The first gap of a non-separable two-dimensional optical lattice, without searching the zone

An atom in the infinite continuum has H = −(∂x² + 2∂y²) + V, of period 2π in each coordinate, with

V = −0.6 C₁ − 0.6 C₂ + 0.4 C₃ − 0.4 C₄ + 0.1 C₅
C₁ = cos x
C₂ = cos y
C₃ = cos x cos y
C₄ = cos 2y
C₅ = cos x cos 2y

All quantities are dimensionless, and Eₙ(k) is the nth Bloch level. Bound Δ = min E₂(k) − max E₁(k).

Bounds are rounded outwards (lower ones down, upper ones up). Percentages and bounds on Δ come from the printed numbers.

First compare with separable potentials. For factors in [−1, 1], a product falls short of 1 by at most the sum of their shortfalls, and is at most the mean of their squares. Both bounds are exact at the origin:

−1 + cos x + cos y ≤ C₃ ≤ 1/2 + (1/4) cos 2x + (1/4) cos 2y
−1 + cos x + cos 2y ≤ C₅ ≤ 1/2 + (1/4) cos 2x + (1/4) cos 4y
V ≥ V₋ = −0.5 − 0.1 cos x − 0.2 cos y − 0.3 cos 2y
V ≤ V₊ = 0.25 − 0.6 cos x + 0.125 cos 2x − 0.6 cos y − 0.3 cos 2y + 0.025 cos 4y

Their bands are sums of one-dimensional bands, whose edges are periodic or antiperiodic levels. Leaving out the constants:

axis | V₋: band 1 starts above | V₋: band 2 starts above | V₊: band 1 ends below
x | −0.005 | 0.298 | −0.074
y | −0.017 | 0.597 | 0.151

So E₁ ≤ 0.25 − 0.074 + 0.151 = 0.327 and, exciting along x, E₂ ≥ −0.5 + 0.298 − 0.017 = −0.219. These bounds overlap, so they don't decide whether there is a gap.

Next put walls at x, y = ±π. Every Bloch state is allowed by free (Neumann) walls, and every state within hard (Dirichlet) walls obeys any Bloch condition. So at all k, E₂ is at least the second free level N₂, and E₁ at most the first hard level D₁. The box's states separate by parity. Term by term V ≥ −(0.6×1 + 0.6×1 + 0.4×1 + 0.4×1 + 0.1×1) = −2.1, and subdividing the cell proves V ≥ v = −1.11.

The factor cosⁿ(x/2) vanishes on the walls, and has ⟨−∂x²⟩ = n²/(8n − 4) and ⟨cos hx⟩ = n!²/[(n − h)!(n + h)!]. The product with n = 1 and 1 has kinetic energy 1/4 + 1/2, and ⟨C₁⟩ = 1/2, ⟨C₂⟩ = 1/2, ⟨C₃⟩ = 1/4, ⟨C₄⟩ = 0 and ⟨C₅⟩ = 0. So D₁ ≤ 0.250.

N₂ is the least of the second all-even free level and the other parities' lowest ones. To see how one is bounded, take the lowest that is odd only in x.

function | kinetic energy t | mean square
f₁ = sin(x/2) | 0.25 | 1/2
f₂ = sin(3x/2) | 2.25 | 1/2
f₃ = sin(x/2) cos y | 2.25 | 1/4
f₄ = sin(3x/2) cos y | 4.25 | 1/4
f₅ = sin(x/2) cos 2y | 8.25 | 1/4
f₆ = sin(3x/2) cos 2y | 10.25 | 1/4
f₇ = sin(x/2) cos 3y | 18.25 | 1/4
f₈ = sin(3x/2) cos 3y | 20.25 | 1/4

C₁f₁ = −(1/2) f₁ + (1/2) f₂
C₂f₁ = f₃
C₃f₁ = −(1/2) f₃ + (1/2) f₄
C₄f₁ = f₅
C₅f₁ = −(1/2) f₅ + (1/2) f₆
Vf₁ = 0.3 f₁ − 0.3 f₂ − 0.8 f₃ + 0.2 f₄ − 0.45 f₅ + 0.05 f₆
C₁f₃ = −(1/2) f₃ + (1/2) f₄
C₂f₃ = (1/2) f₁ + (1/2) f₅
C₃f₃ = −(1/4) f₁ + (1/4) f₂ − (1/4) f₅ + (1/4) f₆
C₄f₃ = (1/2) f₃ + (1/2) f₇
C₅f₃ = −(1/4) f₃ + (1/4) f₄ − (1/4) f₇ + (1/4) f₈
Vf₃ = −0.4 f₁ + 0.1 f₂ + 0.075 f₃ − 0.275 f₄ − 0.4 f₅ + 0.1 f₆ − 0.225 f₇ + 0.025 f₈

Orthogonal to f₁ and f₃, H ≥ t + v ≥ 2.25 − 1.11 = 1.14. So E = 0.28 is a lower bound if the Schur complement of H − E on f₁ and f₃ is nonnegative. Each other function lowers that by at most the product of its couplings over t + v − E, which leaves 1/2 × [[a, b], [b, c]], with
a = 0.27 − 0.09/0.86 − 0.02/2.86 − 0.10125/6.86 − 0.00125/8.86 ≥ 0.143
c = 1.0225 − 0.01/0.86 − 0.0378125/2.86 − 0.08/6.86 − 0.005/8.86 − 0.0253125/16.86 − 0.0003125/18.86 ≥ 0.983
|b| = |−0.4 + 0.03/0.86 + 0.0275/2.86 − 0.09/6.86 − 0.0025/8.86| ≤ 0.369
As a > 0 and ac ≥ b², this level is at least 0.28. That is above the −0.219 from V₋.

In large bases of sines and cosines, Ritz's method and a Schur complement, with V ≥ −1.11 on the omitted functions, give:

walls | first function | its energy | lowest level | second level
free | 1 | 0 | [−0.226, −0.225] | [0.929, 0.930]
free | sin(y/2) | 0.8 | [0.534, 0.535] | –
free | sin(x/2) | 0.55 | [0.33133, 0.33134] | –
free | sin(x/2) sin(y/2) | 1.45 | [1.342, 1.343] | –
hard | cos(x/2) cos(y/2) | 0.25 | [0.19747, 0.19748] | –

So N₂ ≥ 0.33133, from the sin(x/2) level, D₁ ≤ 0.19748, and Δ ≥ 0.13385. Conversely, E₂ ≤ 0.33134 at k = (1/2, 0) and E₁ ≥ 0.19747 at (1/2, 1/2), so Δ ≤ 0.13387. Reflected in the walls, a box's states are Bloch states, and here the walls lose nothing within the precision. Smaller bases, with at least one function for each level, fall short of that upper bound on Δ as follows.

kinetic energy up to | free functions | N₂ ≥ | D₁ ≤ | Δ ≥ | relative shortfall | time
1 | 5 | −0.01 | 0.26 | −0.27 | 302% | 17 ms
2.5 | 9 | 0.327 | 0.251 | 0.076 | 43% | 39 ms
5 | 16 | 0.3271 | 0.2011 | 0.1260 | 5.9% | 16 ms
10 | 28 | 0.3313 | 0.2005 | 0.1308 | 2.3% | 17 ms
20 | 51 | 0.33133 | 0.19749 | 0.13384 | 0.022% | 29 ms
40 | 98 | 0.33133 | 0.19748 | 0.13385 | 0.015% | 42 ms

Moving one pair of walls to 0 and 2π gives N₂ ≥ −0.135 and D₁ ≤ 0.54 for x; N₂ ≥ 0.076 and D₁ ≤ 0.582 for y. Each of these fails to separate the bands.